Ground state of 16 particles with the Yukawa repulsion exp(−2r)/r on a spherical cap

16 identical classical particles lie on the part z ≥ 1/2 of the sphere ρ² + z² = 1 (ρ is the distance from the z axis). Each of the 120 pairs adds v = exp(−2r)/r, with r the straight-line distance. Enclose the lowest energy E₀ over all configurations.

Bounds, including the cost of any other n, are rounded outwards (lower ones down, upper ones up). Gaps come from the printed bounds.

The tangent in r² at r = 1.26 gives v ≥ 0.17624 − 0.070792r² (rounded outwards). All points lie in a ball of squared radius 0.75, so Σ_pairs r² ≤ 192, and E₀ ≥ 7.5. A regular 16-gon at ρ = 0.86 has the distances 0.336, 0.658, 0.956, 1.216, 1.43, 1.589, 1.687, 1.72. Unrounded, they give v = 1.523, 0.4073, 0.1548, 0.07221, 0.04003, 0.02622, 0.02031, 0.01864, so E₀ ≤ 36.06.

The best of 600 numerical descents (point group C4v), with its particles grouped by place on the meridian, and with distances and energies from the unrounded positions:
particles | ρ | z | azimuths φ (°) | nearest r | Σv within
4 | 0.417 | 0.909 | 75 165 255 345 | 0.59 | 2.53089
12 | 0.866 | 0.5 | 0 30 60 90 120 150 180 210 240 270 300 330 | 0.446 | 14.97902
Pairs between rows add 8.83864. The total, verified and rounded up, gives E₀ ≤ 26.3486.

Let K(x, x′) = Σ_m K_m(s, s′) cos m(φ − φ′), s being the place on the meridian. If each K_m is a positive semidefinite form in a few functions of s, then Σ_ij K, with i = j included, is a sum of squares. Subtracting it and sharing the one-body terms among the pairs gives E₀ ≥ 120 min [v − 2K(x, x′) + W(x) + W(x′)] with W = −K(x, x)/15. With functions adapted to the trial configuration above, a semidefinite program picks K at sampled positions, and the minimum is then bounded rigorously on small cells that cover all positions. Its dual, the relaxed optimum, is a pair distribution that no configuration need have. The table gives its (uncertified) particle count and mean z in zones cut midway between the rows above. Gaps are relative to 16a|v′(a)| = 27.8, with a = 0.446 the median nearest distance.
functions for m = 0, 1, … | relaxed optimum | lower bound | gap | seconds
3 2 1 1 | 1.57 at 0.96, 14.43 at 0.5 | 18.72 | 27% | 6.3
4 2 2 2 1 1 | 3.1 at 0.93, 12.9 at 0.5 | 23.93 | 8.7% | 5.7
5 4 3 3 2 2 1 1 1 | 4.19 at 0.9, 11.81 at 0.5 | 26.054 | 1.1% | 8.4
7 5 5 4 4 4 3 3 2 2 1 1 1 | 4.38 at 0.9, 11.62 at 0.5 | 26.2941 | 0.20% | 9.3
9 8 7 7 6 6 5 5 4 4 3 3 2 2 2 1 1 1 | 4.36 at 0.9, 11.64 at 0.5 | 26.2998 | 0.18% | 9.5

A harmonic costs nothing on a thin ring where its own sum vanishes. On the trial's largest row, the unrounded angles give Σ_ij cos m(φ − φ′) = 0, 0, 0, 0.01, 0, 0, 0, 0.03, 0, 0, 0, 143.89, 0, 0 for m = 1 to 14. Of the best kernel's gap of 0.0488 (with shares from unrounded values), 51% is the trial's Σ_ij K, led by m = 0 (39%) and m = 8 (10%). Passing from sampled positions to whole cells loses 9%, and the rest is pairs above the minimum.

The number n of particles with z > cos(23π/96) ≈ 0.73 is 4 in the trial and 4.36 in the best kernel's relaxed optimum. Once n is fixed, pairs with two, one or no particles there can have separate minima. For n = 4 a new kernel gives 6 × 0.1174776 + 48 × 0.2218876 + 66 × 0.2270764 ≥ 26.3425. One more kernel is made for n = 0 to 3 together and one for n = 5 to 16 together (31 s in all), and each n takes the best bound from any kernel, the earlier ones included:
n | E, at least
0 to 1 | 28.2212
2 | 27.7546
3 | 27.0494
4 | 26.3425
5 | 26.4105
6 | 26.7739
7 to 16 | 27.1208
Every ground state thus has n = 4, and any other n costs at least 0.061 more. In all, 26.3425 ≤ E₀ ≤ 26.3486, a gap of 0.022% against the tangent's 68%.